Densest packings on the centred rectangular lattice that avoid given separations

The infinite centred rectangular lattice consists of the integer points (x, y) with x + y even, with metric R² = x² + 2y². Each site has an occupation n = 0 or 1. Pairs fall into symmetry classes, and no two particles may form a pair of an excluded class.

class | R² | example | pairs per site
3 | 8 | (0,0) to (0,2) | 1
4 | 11 | (0,0) to (3,1) | 2
5 | 12 | (0,0) to (2,2) | 2
6 | 16 | (0,0) to (4,0) | 1
7 | 19 | (0,0) to (1,3) | 2
8 | 24 | (0,0) to (4,2) | 2

Bound the greatest density θ of this hard-core gas, over all configurations, when the excluded classes are {3, 4, 5}, {3, 4, 5, 6}, {3, 4, 5, 6, 7} or {3, 4, 5, 6, 7, 8}.

An inequality that holds in every state of a small cluster can be averaged over all the cluster's symmetry images. That makes it a linear constraint on θ = ⟨n⟩ in any configuration, periodic or not. Below, a, b, c, … are the values on a cluster's sites, in order, and brackets give the classes of their pairs.

Excluding {3, 4, 5}.
On the pair a (0,0), b (0,2) [excluded], ⟨(1−a)(1−b)⟩ = 1 − 2θ ≥ 0. Hence θ ≤ 1/2.
On the triangle a (0,0), b (3,1), c (0,2) [all pairs excluded], only one particle fits, so 1 − 3θ ≥ 0. Hence θ ≤ 1/3.
With particles only where y ≡ 0 mod 3 (3-site cell), θ = 1/3 is attained.

Excluding {3, 4, 5, 6}.
On a (0,0), b (2,0), c (−1,1), d (1,1), e (3,1), f (0,2), g (2,2) [ae, af, ag, bc, bf, bg, ce, cg, ef excluded; ac, ad, bd, be, cf, df, dg, eg in a further class 1, with R² = 3; ab, cd, de, fg in a further class 2, with R² = 4], the integer N = a+b+c−d+e+f+g has ⟨N⟩ = 5θ and ⟨N²⟩ = 7θ, so (N−1)(N−2) ≥ 0 gives 1 − 4θ ≥ 0. Hence θ ≤ 1/4.
With particles only at (−2,0), (0,0), (5,1), with periods (0,4), (6,2) (12-site cell), θ = 1/4 is attained.

Excluding {3, 4, 5, 6, 7}.
On a cluster of 24 sites, optimized weights (not listed), checked on all 2,330 allowed states, give 53 − 239θ ≥ 0. Hence θ ≤ 53/239.
With particles only where 5x + 11y ≡ 0, 1, 3, 6, 8, 9, 11, 14, 45, 48, 50, 53 mod 55 (55-site cell), θ = 12/55, which is 47/13145 short.

Excluding {3, 4, 5, 6, 7, 8}.
On a (0,−2), b (−3,−1), c (−1,−1), d (1,−1), e (3,−1), f (−2,0), g (0,0), k (2,0), l (4,0), m (−1,1), o (1,1), p (5,1), r (−2,2), s (0,2), t (2,2), u (4,2), v (−3,3), w (−1,3), β (1,3), γ (3,3), ζ (0,4), add these lines, whose means follow the arrows:
  3(c + w) − o − 2(e + g + s + γ) − 3(a + f + r + ζ) − 5(k + m + t) → −30θ
  2(ek + fm + gm + mr + ms + tγ) − (cf + rw) − 2(cg + sw) − 3(lp + pu) → 0, in class 1
  2(gk + st) − (de + kl + tu + βγ) → 0, in class 2
  dr + es + fβ + gγ − (bs + du + gv + lβ) → 0, in a further class 9, with R² = 27
  3(lm + mu) − (ef + rγ) − 2(cl + uw) → 0, in a further class 9′, with R² = 27
  2eγ − (as + gζ) → 0, in a further class 10, with R² = 32
  3(ar + at + fζ + kζ) − 3(bw + cv + cβ + dw) → 0, in a further class 11, with R² = 36
Over 789 allowed states the least sum is −6, so 1 − 5θ ≥ 0. Hence θ ≤ 1/5.
With particles only at (−2,0), (0,0), (3,3), with periods (4,4), (4,−4) (16-site cell), θ = 3/16, which is 1/80 short.

excluded classes | sites in the largest cluster that the bound uses | upper bound | packing's density | gap relative to that density
{3, 4, 5} | 3 | 1/3 | 1/3 | 0
{3, 4, 5, 6} | 7 | 1/4 | 1/4 | 0
{3, 4, 5, 6, 7} | 24 | 53/239 | 12/55 | 1.6%
{3, 4, 5, 6, 7, 8} | 21 | 1/5 | 3/16 | 6.7%